A massless particle in a cored logarithmic potential in two dimensions: local-energy bounds for a nonlocal operator

In the continuum in two dimensions (ħ = c = 1), H = |p| + V(r), where |p| = √(−∇²) and V = 0.5 ln(1 + r²). Bound the lowest level E for m = 0, |m| = 1 and |m| = 3. Gaps are relative to the kinetic energy.

Bounds are rounded outwards (lower ones down, upper ones up). Gaps come from the printed numbers.

Dividing out r^|m| turns each sector into the radial problem in D = 2 + 2|m| dimensions. The kernel of |p| is negative off the diagonal, so Barta's inequality survives: E ≥ inf L, with L = V + (|p|ψ)/ψ, for any positive ψ. Take ψ = z^h Q(z), with z = a²/(a² + r²), h = (D + 1)/2 and a polynomial Q. Since z^h is the Poisson kernel, |p| acts on it by a derivative in a, and further derivatives give |p|z^(h+j) = z^h Tⱼ(z)/a, with T₀ = 2hz − 1 and Tⱼ₊₁ = Tⱼ + [Tⱼ/2 − (1 − z)(hTⱼ + zTⱼ′)]/(h + j). For each number of terms, a is chosen anew and linear programs choose Q, which is rounded to integers, and interval arithmetic proves each infimum. The tables show L at a few radii, the Ritz upper bound from the same functions, and the gap between the two bounds.

For m = 0, D = 2, and the recursion starts with T₀ = −1 + 3z, T₁ = −1/3 − 2z + 5z², T₂ = −1/5 − 3z/5 − 3z² + 7z³ and T₃ = −1/7 − 12z/35 − 6z²/7 − 4z³ + 9z⁴.
- a = 2 and Q = 1 give L = V + (−1 + 3z)/2 ≥ 1, tightest at r = 0. This ψ has ⟨|p|⟩ = 1/2 and ⟨V⟩ ≈ 0.56559.
- a = 2 and Q = 8 + z give L = V + (−25 + 66z + 15z²)/(6Q) ≥ 1.034, tightest at r ≈ 1.9.
- a = 1.5 and Q = 29 − 23z + 8z² give L = V + (−688 + 3846z − 4170z² + 1680z³)/(45Q) ≥ 1.042, tightest at r ≈ 0.65.
- a = 2.5 and Q = 6 + 117z − 121z² + 67z³ give L = V + (−2126 − 11646z + 62340z² − 78050z³ + 42210z⁴)/(175Q) ≥ 1.0534, tightest at r ≈ 1.6.
- a = 2.5 and Q = 45 + 1299z − 2122z² + 2729z³ − 2012z⁴ + 710z⁵ give L ≥ 1.05735, tightest at r ≈ 0 and 1.2.
terms | L(0.25) | L(0.8) | L(1.5) | L(3) | L(8) | lower | upper | gap | lower bound's time
1 | 1.007 | 1.040 | 1.049 | 1.113 | 1.675 | 1 | 1.0656 | 12% | 8 ms
2 | 1.042 | 1.057 | 1.040 | 1.086 | 1.652 | 1.034 | 1.0616 | 5.0% | 0.2 s
3 | 1.054 | 1.044 | 1.048 | 1.086 | 1.645 | 1.042 | 1.0611 | 3.5% | 0.2 s
4 | 1.0570 | 1.0626 | 1.0536 | 1.0601 | 1.0840 | 1.0534 | 1.05833 | 0.89% | 0.2 s
6 | 1.05824 | 1.05846 | 1.05792 | 1.05772 | 1.0753 | 1.05735 | 1.058319 | 0.18% | 0.3 s
With up to eight terms Ritz reaches 1.058319, which leaves a gap of 0.18% of the kinetic energy, itself about 0.551.

For |m| = 1, D = 4, and the recursion starts with T₀ = −1 + 5z, T₁ = −1/5 − 2z + 7z², T₂ = −3/35 − 3z/7 − 3z² + 9z³ and T₃ = −1/21 − 4z/21 − 2z²/3 − 4z³ + 11z⁴.
- a = 2.5 and Q = 1 give L = V + (−2 + 10z)/5 ≥ 1.567, tightest at r ≈ 3.4. This ψ has ⟨|p|⟩ = 4/5 and ⟨V⟩ ≈ 0.82654.
- a = 2.5 and Q = 13 − z give L = V + (−128 + 670z − 70z²)/(25Q) ≥ 1.573, tightest at r ≈ 0 and 3.3.
- a = 2.5 and Q = 11 − 9z + 5z² give L = V + (−674 + 4960z − 5460z² + 3150z³)/(175Q) ≥ 1.605, tightest at r ≈ 2.3.
- a = 3 and Q = 3 + 43z − 61z² + 35z³ give L = V + (−844 − 5410z + 48370z² − 72345z³ + 40425z⁴)/(315Q) ≥ 1.6168, tightest at r ≈ 2.0.
- a = 3 and Q = 13 + 942z − 2230z² + 3097z³ − 2327z⁴ + 784z⁵ give L ≥ 1.6223, tightest at r ≈ 1.7 and 3.3.
terms | L(0.4) | L(1.2) | L(2.5) | L(5) | L(12) | lower | upper | gap | lower bound's time
1 | 1.624 | 1.671 | 1.591 | 1.629 | 2.172 | 1.567 | 1.6266 | 7.8% | 6 ms
2 | 1.600 | 1.661 | 1.597 | 1.639 | 2.179 | 1.573 | 1.6256 | 6.8% | 0.2 s
3 | 1.623 | 1.625 | 1.606 | 1.705 | 2.232 | 1.605 | 1.6254 | 2.7% | 0.2 s
4 | 1.6306 | 1.6332 | 1.6206 | 1.6201 | 1.8868 | 1.6168 | 1.62406 | 0.95% | 0.3 s
6 | 1.6284 | 1.6250 | 1.6231 | 1.6278 | 1.7135 | 1.6223 | 1.62404 | 0.23% | 0.4 s
With up to eight terms Ritz reaches 1.62404, which leaves a gap of 0.23% of the kinetic energy, itself about 0.768.

For |m| = 3, D = 8, and the recursion starts with T₀ = −1 + 9z, T₁ = −1/9 − 2z + 11z², T₂ = −1/33 − 3z/11 − 3z² + 13z³ and T₃ = −5/429 − 12z/143 − 6z²/13 − 4z³ + 15z⁴.
- a = 3 and Q = 1 give L = V + (−1 + 9z)/3 ≥ 2.07, tightest at r ≈ 5.9. This ψ has ⟨|p|⟩ = 4/3 and ⟨V⟩ ≈ 1.0548.
- a = 4 and Q = 1 + 3z give L = V + (−4 + 9z + 99z²)/(12Q) ≥ 2.15, tightest at r ≈ 0 and 6.5.
- a = 4 and Q = 4 − 7z + 5z² give L = V + (−334 + 4815z − 9108z² + 6435z³)/(396Q) ≥ 2.278, tightest at r ≈ 3.5.
- a = 4 and Q = 31 − 6z − 51z² + 49z³ give L = V + (−12595 + 129042z + 27621z² − 368511z³ + 315315z⁴)/(1716Q) ≥ 2.2976, tightest at r ≈ 3.0 and 5.6.
- a = 4 and Q = 73 + 633z − 2641z² + 4460z³ − 3601z⁴ + 1171z⁵ give L ≥ 2.3037, tightest at r ≈ 3.6 and 5.9.
terms | L(0.8) | L(2.5) | L(5) | L(10) | L(25) | lower | upper | gap | lower bound's time
1 | 2.715 | 2.428 | 2.090 | 2.222 | 2.929 | 2.07 | 2.3882 | 35% | 7 ms
2 | 2.311 | 2.407 | 2.189 | 2.256 | 2.932 | 2.15 | 2.3060 | 17% | 0.2 s
3 | 2.377 | 2.311 | 2.301 | 2.448 | 3.075 | 2.278 | 2.3057 | 3.0% | 0.2 s
4 | 2.3735 | 2.3037 | 2.2994 | 2.4044 | 3.0426 | 2.2976 | 2.30529 | 0.83% | 0.2 s
6 | 2.3300 | 2.3044 | 2.3044 | 2.3658 | 2.9461 | 2.3037 | 2.30509 | 0.15% | 0.4 s
With up to eight terms Ritz reaches 2.30508, which leaves a gap of 0.15% of the kinetic energy, itself about 0.922.

The step from m = 0 to |m| = 1 is between 0.5639 and 0.5667.